The best shape of cluster for the Hubbard model with exchange on the Cairo pentagonal lattice at n = 1/3

Spin-½ electrons move on an infinite two-dimensional lattice with sites A, B, C, D, E and F in each cell. Each cell's bonds, with the far end's cell offset in brackets, are of two types:
  α: A–C, A–E, B–D, B–E, B–F(1,0), D–A(1,0), B–C(0,1), F–A(0,1)
  β: C–D, E–F
Coordination numbers are 4 for A and B, and 3 for C, D, E and F.

  H = Σ_bonds [−t T_ij + J S_i·S_j] + Σ_sites U d_i,

with T_ij = Σ_σ (c†_iσ c_jσ + h.c.), n_i = n_i↑ + n_i↓, d_i = n_i↑ n_i↓ and S_i the spin at i. Here t = 1, J = −0.4 and U = 2. There are n = 1/3 electrons per site, or 2 per cell, and e is the ground-state energy per site.

Which of these clusters of seven sites gives the highest lower bound on e? Sites are named by position, so B10 is site B of cell (1,0).
  (a) B00 C00 D00 F10 A11 C11 D11
  (b) B00 C00 D00 D01 F10 A11 C11
  (c) A00 B00 E00 A01 C01 D01 E01
  (d) A01 C01 D01 F10 A11 C11 E11
  (e) B00 C00 D00 E00 F00 C01 F10
  (f) B00 D00 C01 A10 B10 E10 F10
  (g) A00 B00 C00 D00 E00 C01 F10
  (h) B00 D00 A10 B10 E10 F10 A11
  (i) A00 B00 C00 D00 E00 F00 C01

Bounds are rounded outwards (lower ones down, upper ones up). Gaps come from the printed numbers.

Averaging a ground state over the lattice's symmetries keeps its energy and gives equivalent terms equal means. The equivalent sites are A ~ B and C ~ D ~ E ~ F. So if a cluster operator h has the same total coefficient, for each type of term, as one cell of H − μ Σ n_i, then 6e − 2μ = ⟨h⟩, which is at least the lowest level λ of h over all sectors of particle number and Sᶻ. Each bound has its own best μ, and a cluster's means refer to a mixture of the lowest states of h with the right density. A cell has eight α bonds and two β bonds, so with the sites numbered as listed, equal weights are:
cluster | bonds | shape | weight of a bond (α, β) | of a site (A, C)
(a) | α 13 14 45 56, β 23 67 | path | 2, 1 | 1, 4/5
(b) | α 13 15 46 56 67, β 23 | tree | 8/5, 2 | 1, 4/5
(c) | α 13 23 25 45 47, β 56 | tree | 8/5, 2 | 2/3, 1
(d) | α 12 35 45 56 57, β 23 | tree | 8/5, 2 | 1, 4/5
(e) | α 13 14 16 17, β 23 45 | tree | 2, 1 | 2, 2/3
(f) | α 12 13 17 24 46 56, β 67 | 5-ring, two dangling sites | 4/3, 2 | 2/3, 1
(g) | α 13 15 24 25 26 27, β 34 | 5-ring, two dangling sites | 4/3, 2 | 1, 4/5
(h) | α 12 16 23 35 45 67, β 56 | 5-ring, two dangling sites | 4/3, 2 | 1/2, 4/3
(i) | α 13 15 24 25 27, β 34 56 | 5-ring, two dangling sites | 8/5, 1 | 1, 4/5

Upper bounds come from trial states. Uncorrelated sites, filled at random so as to minimize just the on-site terms, have energy 0. A Hartree–Fock state with no appreciable local spins and about equal densities on equivalent sites gives e ≤ −0.8059. Separate strips holding 9/10 of the bonds, in matrix-product states of bond dimension 50, give e ≤ −0.7555. A gap is the distance from a lower bound to −0.8059, relative to the energy 0.8059 gained over the uncorrelated sites.

Each bound is at its best μ. N lists the particle numbers in one optimal mixture, with uncertified probabilities.
cluster | equal weights | optimized weights | gap | N | seconds
(a) | −1.1587 | −1.0356 | 29% | 2 (0.70), 3 (0.30) | 1
(b) | −1.0861 | −1.0316 | 28% | 2 (0.70), 3 (0.30) | 1
(c) | −1.1235 | −1.0211 | 27% | 2 (0.61), 3 (0.39) | 1
(d) | −1.1618 | −1.0207 | 27% | 2 (0.71), 3 (0.29) | 1
(e) | −1.1113 | −1.0318 | 28% | 2 (0.936), 3 (0.061), others (0.003) | 1
(f) | −1.0796 | −0.9969 | 24% | 2 (0.65), 3 (0.32), 4 (0.03) | 2
(g) | −1.0750 | −1.0007 | 24% | 2 (0.727), 3 (0.255), 4 (0.018) | 1
(h) | −1.0234 | −0.9836 | 22% | 2 (0.71), 3 (0.29) | 1
(i) | −1.0774 | −0.9974 | 24% | 2 (0.71), 3 (0.29) | 2

Cluster (h) is best either way. Here a cluster with more bonds always gives the better optimized bound. Reweighting helps (d) most, by 0.1411.

The weights of (a), at μ = −2.4, round to
  h = −3.35(T_13 + T_56)/2 − 4.65(T_14 + T_45)/2 − 2(T_23 + T_67)/2 − 0.88(S_1·S_3 + S_5·S_6)/2 − 2.32(S_1·S_4 + S_4·S_5)/2 − 0.8(S_2·S_3 + S_6·S_7)/2 + 4(d_1 + d_5)/2 + 0.52(d_2 + d_7)/2 + 3.29(d_3 + d_6)/2 + 4.19 d_4 + 4.8(n_1 + n_5)/2 + 1.2(n_2 + n_7)/2 + 4.4(n_3 + n_6)/2 + 4 n_4.
With 0, 1, 2, … electrons the lowest levels are about 0.00, −0.93, −1.413, −1.415, −1.26, −0.59, 0.24, 1.93, 3.89, 7.48, 11.59, 16.82, 22.49, 30.59, 40.80. The proved minimum gives e ≥ [−1.4148 − 2.4 × 2]/6 = −1.0358. A separate certificate, not shown, has less rounded coefficients, and its own minimum over all particle numbers gives −1.0356.

The weights of (f), at μ = −1.82, round to
  h = −0.93 T_12 − 1.39 T_13 − 2.11 T_17 − T_24 − 0.89 T_46 − 1.68 T_56 − 2 T_67 − 1.11 S_1·S_2 − 0.52 S_1·S_7 − 0.28 S_2·S_4 − 1.27 S_4·S_6 − 0.02 S_5·S_6 − 0.8 S_6·S_7 + 2.46 d_1 + 1.02 d_4 + 0.52 d_5 + 1.38 d_2 + 0.63 d_3 + 3.34 d_6 + 2.65 d_7 + 2.45 n_1 + 0.43 n_4 + 0.76 n_5 + 0.78 n_2 + 0.8 n_3 + 3.06 n_6 + 2.64 n_7.
The levels are about 0.00, −1.35, −2.340, −2.344, −2.343, −2.06, −1.63, 0.14, 2.15, 4.43, 7.10, 11.84, 17.45, 25.11, 33.84. The proved minimum gives e ≥ [−2.3436 − 1.82 × 2]/6 ≥ −0.9973. A separate certificate with less rounded coefficients gives −0.9969.

For (h), at μ = −1.61, h is the sum over rows of the coefficient times the average of the operators.
operators | equal share | mean at equal shares (uncertified) | optimized coefficient, rounded
T_ij on α bonds, total −8:
  T_12, T_23 | 1/3 | 0.53 | −1.9
  T_16, T_35 | 1/3 | 0.80 | −3.08
  T_45, T_67 | 1/3 | 0.53 | −3.02
d_i on A and B, total 4:
  d_1, d_3 | 1/2 | 0.03 | 2.85
  d_4, d_7 | 1/2 | 0.005 | 1.15
d_i on C, D, E and F, total 8:
  d_2 | 1/3 | 0.004 | 0.85
  d_5, d_6 | 2/3 | 0.03 | 7.15
S_i·S_j on α bonds, total −3.2:
  S_1·S_2, S_2·S_3 | 1/3 | −0.02 | −0.75
  S_1·S_6, S_3·S_5 | 1/3 | −0.06 | −1.84
  S_4·S_5, S_6·S_7 | 1/3 | −0.02 | −0.61
n_i on A and B, total 3.22:
  n_1, n_3 | 1/2 | 0.39 | 2.16
  n_4, n_7 | 1/2 | 0.19 | 1.06
n_i on C, D, E and F, total 6.44:
  n_2 | 1/3 | 0.20 | 0.65
  n_5, n_6 | 2/3 | 0.43 | 5.79
The terms that leave no choice add −2 T_56 − 0.8 S_5·S_6.
The levels are about 0.00, −1.53, −2.680, −2.685, −2.670, −2.34, −1.97, −0.69, 1.04, 3.24, 5.70, 9.86, 14.62, 22.21, 31.32. The proved minimum gives e ≥ [−2.6849 − 1.61 × 2]/6 ≥ −0.9842. A separate certificate with less rounded coefficients gives −0.9836. Equal weights let ⟨T_16⟩ exceed ⟨T_45⟩ by 0.27, and the optimum brings both to about 0.62.

The gap 0.1777 of (h) splits among the terms of H by the difference of their uncertified means:
term | coefficient per site | mean in the bound | in the best trial state | part of the gap
T_ij on α bonds | −4/3 | 0.619 | 0.543 | 0.101
T_ij on β bonds | −1/3 | 0.640 | 0.467 | 0.058
d_i on A and B | 2/3 | 0.015 | 0.040 | 0.017
d_i on C, D, E and F | 4/3 | 0.017 | 0.022 | 0.007
S_i·S_j on α bonds | −8/15 | −0.032 | −0.028 | −0.002
S_i·S_j on β bonds | −2/15 | −0.041 | −0.020 | −0.003

Two shapes can share H, each adding its own λ. Pairing (h) with (g) gives −0.9828, with (i) −0.9831 and with (e) −0.9835, and pairing it with (a), (b), (c), (d) or (f) gains nothing at this precision.

Result: −0.9828 ≤ e ≤ −0.8059, a gap of 22%. The lower bound comes from pairing (h) with (g), by a separate certificate that is not shown.

With U and J set to zero, the optimized bounds become (a) −1.1030, (b) −1.0993, (c) −1.0906, (d) −1.0942, (e) −1.1101, (f) −1.0643, (g) −1.0714, (h) −1.0503 and (i) −1.0680, so the lead is unchanged.